Effective mass along ∇x from the ground state's density, in a rectangular lattice with plane group pm

In the infinite continuum, H = −∇² + (∇²√ρ)/√ρ has ground state √ρ, where

ρ = 1 − 0.35 C₁ + 0.25 C₂ − 0.25 C₃
C₁ = cos y
C₂ = cos x cos y
C₃ = cos x sin y

The coordinates are the phases of the reciprocal basis vectors, in which ∇² = ∂x² + 2∂y². For small k along ∇x the lowest band is φ|k|². Bound φ = m/m*, which is also a mean-field condensate's superfluid fraction at this density.

Bounds are rounded outwards (lower ones down, upper ones up). Percentages come from the printed numbers.

For periodic u, the state √ρ exp(iκ(x + u)) has energy κ²J, where J = ⟨ρ|∇(x + u)|²⟩ is a mean over the cell. The best u is exact to order κ², so φ = min J. Subdividing the cell proves 0.34 ≤ ρ ≤ 1.66, so φ ≥ 0.34. By Cauchy–Schwarz, any conserved current also gives a lower bound. A uniform one gives φ ≥ 1/⟨1/ρ⟩ ≥ 0.89, and straight streamlines (Leggett) the mean of each line's harmonic mean, φ ≥ 0.96. At fixed x, ρ averages to 1, so no u(x) improves on φ ≤ 1.

Any u has a residual r = ∇·ρ∇(x + u), and correcting it would lower J by exactly ⟨r (−∇·ρ∇)⁻¹ r⟩. Replacing ρ there by its extremes puts the minimum between J − R/0.34 and J − R/1.66, where R = ⟨r (−∇²)⁻¹ r⟩. These eight waves are needed, with −∇²f = tf:

wave | t | mean square
f₁ = sin x sin y | 3 | 1/4
f₂ = sin x cos y | 3 | 1/4
f₃ = sin x | 1 | 1/2
f₄ = sin 2x | 4 | 1/2
f₅ = sin x sin 2y | 9 | 1/4
f₆ = sin x cos 2y | 9 | 1/4
f₇ = sin 2x sin 2y | 12 | 1/4
f₈ = sin 2x cos 2y | 12 | 1/4

∇x·∇C₁ = 0, ∇x·∇C₂ = −f₂ and ∇x·∇C₃ = −f₁. So u = 0 has r = 0.25 f₁ − 0.25 f₂ and R = 0.25²×(1/4)/3 + 0.25²×(1/4)/3 ≈ 0.01042, giving 0.969 ≤ φ ≤ 0.994. Next vary u in f₁ and f₂.

−∇·(C₁∇f₁) = (5/2) f₅
−∇·(C₂∇f₁) = (3/2) f₇
−∇·(C₃∇f₁) = (1/2) f₄ − (3/2) f₈
−∇·(C₁∇f₂) = (1/2) f₃ + (5/2) f₆
−∇·(C₂∇f₂) = (1/2) f₄ + (3/2) f₈
−∇·(C₃∇f₂) = (3/2) f₇

With coefficients c₁ and c₂, J = 1 − 0.125 c₁ + 0.125 c₂ + 0.75 c₁² + 0.75 c₂². Near its minimum, u = 0.083 f₁ − 0.083 f₂ has J ≈ 0.98958 and
r = 0.001 f₁ − 0.001 f₂ − 0.014525 f₃ + 0.02075 f₄ + 0.072625 f₅ − 0.072625 f₆ − 0.06225 f₇.
Then R ≈ 0.000533 (its largest parts being 27% from f₆, 27% from f₅ and 20% from f₃), so 0.9880 ≤ φ ≤ 0.9893. The best u has the symmetry of ∇x·∇ρ, and all such waves up to a cutoff give:

symmetrized waves in u | J ≤ | φ ≥ | φ ≤ | width/(1 − φ) | time
3 with t ≤ 3 | 0.9895 | 0.9881 | 0.9893 | 11% | 0.7 ms
9 with t ≤ 9 | 0.98910 | 0.98877 | 0.98903 | 2.4% | 0.7 ms
20 with t ≤ 19 | 0.988979 | 0.988938 | 0.988971 | 0.30% | 0.7 ms
44 with t ≤ 43 | 0.98896247 | 0.98896192 | 0.98896236 | 0.0040% | 0.9 ms
97 with t ≤ 96 | 0.98896224 | 0.98896222 | 0.98896224 | 0.00018% | 1 ms

So 1.01116095 ≤ m*/m ≤ 1.01116098. Second order in ρ − 1 gives 1 − 0.01042, which is provably too high, by about 5.6% of 1 − φ. Along ∇y, φ lies in [0.9115, 0.9116], so that direction is heavier.

Changing the modulation gives:

ρ | second order | certified φ
1 − 0.175 C₁ + 0.125 C₂ − 0.125 C₃ | 0.9974 | [0.9973, 0.9974]
1 + 0.25 C₂ − 0.25 C₃ | 0.9896 | [0.9894, 0.9895]
1 − 0.35 C₁ − 0.25 C₃ | 0.9948 | [0.9945, 0.9946]
1 − 0.35 C₁ + 0.25 C₂ | 0.9948 | [0.9944, 0.9945]